An expectation value from energy bounds for an oscillator with a non-polynomial term on the line

(a) A particle on the line has H = −d²/dx² + V with V = 4x² − 10/√(1 + x²) (ħ²/2m = 1). E₀ is its lowest energy among odd states. Enclose ⟨1/√(x² + 1)⟩₀, the average in the eigenstate of energy E₀.
(b) As in (a), with V = 9x² − 10/√(1 + x²).

Bounds are rounded outwards (lower ones down, upper ones up). Gaps and percentages come from the rounded numbers as printed.

(a) Writing ψ = xf(|x|) makes f a radial function in 3 dimensions, with ∇²f = f″ + 2f′/x and weight x². Below, x stands for |x|. Put y = 1/√(1 + x²) ∈ (0, 1], so that y′ = −xy³, x² = 1/y² − 1 and V = 4/y² − 4 − 10y.

If H + λO ≥ e, then E₀ + λ⟨O⟩₀ ≥ e. With an upper bound on E₀, each sign of λ bounds ⟨O⟩₀ from one side. Here O = y. Take f = φ = y⁵, so that f′/φ = −5xy². Averaging over the normalized φ², ⟨yⁿ⁺²⟩/⟨yⁿ⟩ = (n + 7)/(n + 10) and ⟨y⟩ = 4096/(1575π) (a ratio of beta functions), so ⟨1/y²⟩ = 8/5, ⟨y⟩ = 4096/(1575π), ⟨y²⟩ = 7/10 and ⟨y⁴⟩ = 21/40. Then
  kinetic = ⟨25y² − 25y⁴⟩ = 35/2 − 105/8 = 35/8
  potential = ⟨4/y² − 4 − 10y⟩ = 32/5 − 4 − 8192/(315π) = 12/5 − 8192/(315π)
and E₀ ≤ 35/8 + 12/5 − 8192/(315π) < −1.50. That decimal is used below.

For real W(x), integrating ‖f′ + Wf‖² by parts gives H = A†A + U, with A = d/dx + W and U = V + div W − W², where div W = W′ + 2W/x. As A†A ≥ 0, H ≥ inf U, and a number lies under U if the difference can be written with no negative term.

With λ = 11, V becomes 4/y² − 4 + y. For W = x(2 − 4y/75 − y²/50),
  div W = 6 − 8y/75 − y²/50 − 4y³/75 − y⁴/25 and W² = 4/y² − 16/(75y) − 22934/5625 + 404y/1875 + 349y²/4500 − 4y³/1875 − y⁴/2500
  U = 16/(75y) + 34184/5625 + 1271y/1875 − 439y²/4500 − 32y³/625 − 99y⁴/2500
  y(U − 339/50) = 16/75 − 7907y/11250 + 1271y²/1875 − 439y³/4500 − 32y⁴/625 − 99y⁵/2500 = (1 − y)[(y − 2/3)²(591/4400 + 359y/2500 + 99y²/2500) + (361/1584)(y − 78/95)²] ≥ 0
so H + 11O ≥ 339/50 = 6.78. Hence ⟨O⟩₀ ≥ (339/50 + 1.5)/11 = 207/275 > 0.752.

With λ = −27, V becomes 4/y² − 4 − 37y. For W = 9xy/2,
  div W = 9y + 9y³/2 and W² = 81/4 − 81y²/4
  U = 4/y² − 97/4 − 28y + 81y²/4 + 9y³/2
  y²(U + 101/4) = 4 + y² − 28y³ + 81y⁴/4 + 9y⁵/2 = y(y − 5/6)²(121/8 + 111y/4 + 9y²/2) + (111/16)(y − 3/4)² + (25/256 − 7y/72) ≥ 0
so H − 27O ≥ −101/4 = −25.25. Hence ⟨O⟩₀ ≤ (−101/4 + 1.5)/(−27) = 95/108 < 0.880.

So 0.752 ≤ ⟨1/√(x² + 1)⟩₀ ≤ 0.880, a gap of 119% of the observable's standard deviation (0.108). Numerically (uncertified) ⟨1/√(x² + 1)⟩₀ ≈ 0.8122. On the same scale the lower bound misses it by 56%, and the upper by 63%.

(b) Put y = 1/√(1 + x²) ∈ (0, 1], so that y′ = −xy³, x² = 1/y² − 1 and V = 9/y² − 9 − 10y.

Take f = φ = y^(11/2), so that f′/φ = −11xy²/2. Averaging over the normalized φ², ⟨yⁿ⁺²⟩/⟨yⁿ⟩ = (n + 8)/(n + 11) and ⟨y⟩ = 2205π/8192 (a ratio of beta functions), so ⟨1/y²⟩ = 3/2, ⟨y⟩ = 2205π/8192, ⟨y²⟩ = 8/11 and ⟨y⁴⟩ = 80/143. Then
  kinetic = ⟨121y²/4 − 121y⁴/4⟩ = 22 − 220/13 = 66/13
  potential = ⟨9/y² − 9 − 10y⟩ = 27/2 − 9 − 11025π/4096 = 9/2 − 11025π/4096
and E₀ ≤ 66/13 + 9/2 − 11025π/4096 < 1.13. That decimal is used below.

With λ = 18, V becomes 9/y² − 9 + 8y. For W = 8x/3,
  div W = 8 and W² = 64/(9y²) − 64/9
  U = 17/(9y²) + 55/9 + 8y
  y²(U − 463/30) = 17/9 − 839y²/90 + 8y³ = (y − 4/5)²(1573/1890 + 8y) + (500/189)(y − 179/250)² ≥ 0
so H + 18O ≥ 463/30 > 15.4333. Hence ⟨O⟩₀ ≥ (463/30 − 1.13)/18 = 4291/5400 > 0.7946.

With λ = −41, V becomes 9/y² − 9 − 51y. For W = 11xy/2,
  div W = 11y + 11y³/2 and W² = 121/4 − 121y²/4
  U = 9/y² − 157/4 − 40y + 121y²/4 + 11y³/2
  y²(U + 571/16) = 9 − 57y²/16 − 40y³ + 121y⁴/4 + 11y⁵/2 = y(y − 7/8)²(3273/128 + 319y/8 + 11y²/2) + (341/32)(y − 11/12)² + (211/4608 − 1003y/24576) ≥ 0
so H − 41O ≥ −571/16 = −35.6875. Hence ⟨O⟩₀ ≤ (−571/16 − 1.13)/(−41) = 14727/16400 < 0.8980.

So 0.7946 ≤ ⟨1/√(x² + 1)⟩₀ ≤ 0.8980, a gap of 113% of the observable's standard deviation (0.0917). Numerically (uncertified) ⟨1/√(x² + 1)⟩₀ ≈ 0.84905. On the same scale the lower bound misses it by 59%, and the upper by 53%.